Uncertainty principles compared for a linear-plus-cubic potential in three dimensions

A particle in three dimensions has H = −∇² + V with V = 9r³ − r/2 (ħ²/2m = 1). E₀ is its lowest energy with angular momentum ℓ = 3. Find which inequalities for the kinetic energy T bound E₀, and how well.

Bounds are rounded outwards (lower ones down, upper ones up). Gaps and percentages come from the rounded numbers as printed.

Writing ψ = r³Yf(r), with Y a spherical harmonic, makes f a radial function in 9 dimensions, with ∇²f = f″ + 8f′/r and weight r⁸.

The radial field r^q has divergence (q + 8)r^(q − 1), so Cauchy–Schwarz gives 4T⟨r^(2q)⟩ ≥ (q + 8)²⟨r^(q − 1)⟩². The power means ⟨r^k⟩^(1/k) grow with k.

Hardy, q = −1. T ≥ (49/4)⟨1/r²⟩, so H ≥ U = 9r³ − r/2 + 49/(4r²), and
  r²(U − 165/8) = 9r⁵ − r³/2 − 165r²/8 + 49/4 = (r − 1)²(9r³ + 18r² + 53r/2 + 17/4) + (81/8)(r − 8/9)² ≥ 0
gives E₀ ≥ 165/8 = 20.625.

Coulomb, q = 0. With s = 1/⟨1/r⟩, T ≥ 16/s². But ⟨r⟩ ≥ s points the wrong way for −r/2, so the minimum of 9s³ − s/2 + 16/s², about 24.40, is not shown to be a bound.

Heisenberg, q = 1. With s = √⟨r²⟩, T ≥ 81/(4s²), while ⟨r³⟩ ≥ s³ and ⟨r⟩ ≤ s. So ⟨H⟩ ≥ F = 9s³ − s/2 + 81/(4s²), and
  s²(F − 10673/384) = 9s⁵ − s³/2 − 10673s²/384 + 81/4 = (s − 13/12)²(9s³ + 39s²/2 + 499s/16 + 6487/384) + 23441/55296 ≥ 0
gives E₀ ≥ 10673/384 > 27.794.

Upper bound. The mean energy of any trial state is at least E₀. The state f = e^(−a²r²/2) has ⟨rⁿ⁺²⟩/⟨rⁿ⟩ = (n + 9)/(2a²) and ⟨r⟩ = 128/(35√π·a), and kinetic energy 9a²/2. So ⟨H⟩ = 9a²/2 + 1152/(7√π·a³) − 64/(35√π·a), which has a minimum near a = 1.98, and a = 2 gives E₀ ≤ 18 + 144/(7√π) − 32/(35√π) = 18 + 688/(35√π) < 29.091.

So 27.794 ≤ E₀ ≤ 29.091, a gap of 4.5% of the height above the bottom of the well (29.1). Numerically (uncertified) E₀ ≈ 29.0350. On the same scale the lower bounds 20.625 and 27.794 miss it by 29% and 4.3%, and the upper by 0.19%.